The Ising ferromagnet in a field on a three-dimensional net with coordination 3 and 5, from its Lee–Yang zeros

The infinite net has sites A, B, C and D in each cell (r₁,r₂,r₃). The bonds are A–A(1,0,0), A–B(0,−1,0), A–D, A–D(0,0,−1), B–B(1,0,0), B–C, B–D, C–C(1,0,0), D–D(1,0,0) and their translates, where a bare letter means cell 0. Relative to all spins up, each bond of unlike spins has weight u = e^(−2βJ) = 1/2, and each down spin z = e^(−2βh) = 1/3. Bound p = lim (ln Z)/N per site.

Bounds are rounded outwards (lower ones down, upper ones up), and the table's gaps come from the printed numbers.

By Lee and Yang all zeros lie at z = e^(iθ), so p is the mean of g(x) = ½ ln(4/9 + (1/3)x) over x = 2 − 2cos θ in [0, 4], and g's derivatives alternate in sign. The cluster expansion p = Σ bₖzᵏ gives cₖ = ⟨cos kθ⟩ = −k bₖ, and then ⟨x⟩ = 2 − 2c₁, ⟨x²⟩ = 6 − 8c₁ + 2c₂, and so on.

A cell has one site of coordination 3 and three sites of coordination 5, nine bonds, no triangles and five four-rings. Expanding the density of down spins on Weitz's tree of self-avoiding walks gives, per cell of four sites:
4b₁ = u³ + 3u⁵, so c₁ = −7/128
4b₂ = u⁴ − (1/2)u⁶ + 6u⁸ − (17/2)u¹⁰, so c₂ = −143/4096
4b₃ = u⁵ − 2u⁷ + (7/3)u⁹ + 20u¹¹ − 61u¹³ + 41u¹⁵, so c₃ ≈ −0.01781
4b₄ = u⁶ − (7/2)u⁸ + 6u¹⁰ + (27/4)u¹² + 63u¹⁴ − 378u¹⁶ + 550u¹⁸ − (985/4)u²⁰, so c₄ ≈ −0.009401
4b₅ = u⁷ − 6u⁹ + 19u¹¹ − 16u¹³ + (301/5)u¹⁵ + 128u¹⁷ − 2087u¹⁹ + 5184u²¹ − 4953u²³ + (8353/5)u²⁵, so c₅ ≈ −0.005228
4b₆ = u⁸ − (17/2)u¹⁰ + (115/3)u¹² − 48u¹⁴ + 30u¹⁶ + (1937/6)u¹⁸ − 481u²⁰ − 9862u²² + 40531u²⁴ − (126909/2)u²⁶ + 45179u²⁸ − (73493/6)u³⁰, so c₆ ≈ −0.003811
The next cₖ are about −0.00289, −0.00235, −0.00185.

For k = 0, 1, …, the moments mₖ = ⟨xᵏ⟩ begin 1, 135/64, 13041/2048, 1393119/65536, then about 74.4362, 268.016. The means of (4 − x)xᵏ begin 121/64, 4239/2048, 276129/65536, then about 10.5931, 29.7290. These means, and the rules and series below, use the unrounded cₖ.

A Gauss, Radau or Lobatto rule replaces the spectrum by a few weighted nodes with the same moments up to order K, fixing none, one or both ends of x's range as nodes. The others are the roots of a polynomial that is orthogonal under the weight which vanishes at those ends. The rule integrates a Hermite interpolant of g, whose remainder has one sign, so rules with a node at 0 give lower bounds and the others upper bounds.
K = 1: Lobatto gives (121/256) g(0) + (135/256) g(4) ≈ −0.192 + 0.152, so p ≥ −0.040.
   Gauss gives g(135/64), so p ≤ 0.069.
K = 2: Radau gives (97/322) g(0) + (225/322) g(483/160) ≈ −0.1221 + 0.1300, so p ≥ 0.007.
   Radau gives 0.6508 g(1.095) + 0.3492 g(4) ≈ −0.0688 + 0.1005, so p ≤ 0.032.
K = 3: Lobatto gives 0.2185 g(0) + 0.5176 g(2.036) + 0.2639 g(4) ≈ −0.0886 + 0.0300 + 0.0759, so p ≥ 0.0173.
   Gauss, from the roots of 12416x² − 50652x + 27783, gives 0.47491 g(0.65304) + 0.52509 g(3.4265) ≈ −0.0979 + 0.1212, so p ≤ 0.0233.
K = 4: Radau, from the roots of 351232x² − 1771904x + 1809381, gives 0.1704 g(0) + 0.4072 g(1.422) + 0.4224 g(3.623) ≈ −0.0691 − 0.0173 + 0.1060, so p ≥ 0.0196.
   Radau, from the roots of x² − 3.070953x + 1.133455, gives 0.37016 g(0.42903) + 0.4188 g(2.642) + 0.2110 g(4) ≈ −0.09845 + 0.05895 + 0.06070, so p ≤ 0.0212.

Gaps are relative to the last row's midpoint, p ≈ 0.0204.
K | p ≥ | p ≤ | gap/p
5 | 0.02020 | 0.02064 | 2.2%
6 | 0.02036 | 0.02049 | 0.64%
7 | 0.020404 | 0.020442 | 0.19%
8 | 0.020417 | 0.020429 | 0.059%
9 | 0.0204214 | 0.0204248 | 0.017%
These rules and 9 exact moments took 3 s. Up to K = 1 the lower rules don't beat the trivial p ≥ 0. The cluster expansion begins with about 0.01823 + 0.001940 + 0.0002199 + 2.902×10⁻⁵ ≈ 0.02042. Over a range of z, until the bounds grow wide, K = 8 gives:
z | p ≥ | p ≤
1/10 | 0.005649 | 0.005650
1/4 | 0.014865 | 0.014867
1/3 | 0.020417 | 0.020429
1/2 | 0.03244 | 0.03285

The magnetization is M = ⟨(8/9)/(4/9 + (1/3)x)⟩. That function's derivatives have the opposite signs, so the K = 9 rules swap sides and give 0.954142 ≤ M ≤ 0.954207. Using only |cₖ| ≤ 1 beyond order 9 would leave a gap of 4.9×10⁻⁶ in p, 1.4 times the one in the row K = 9.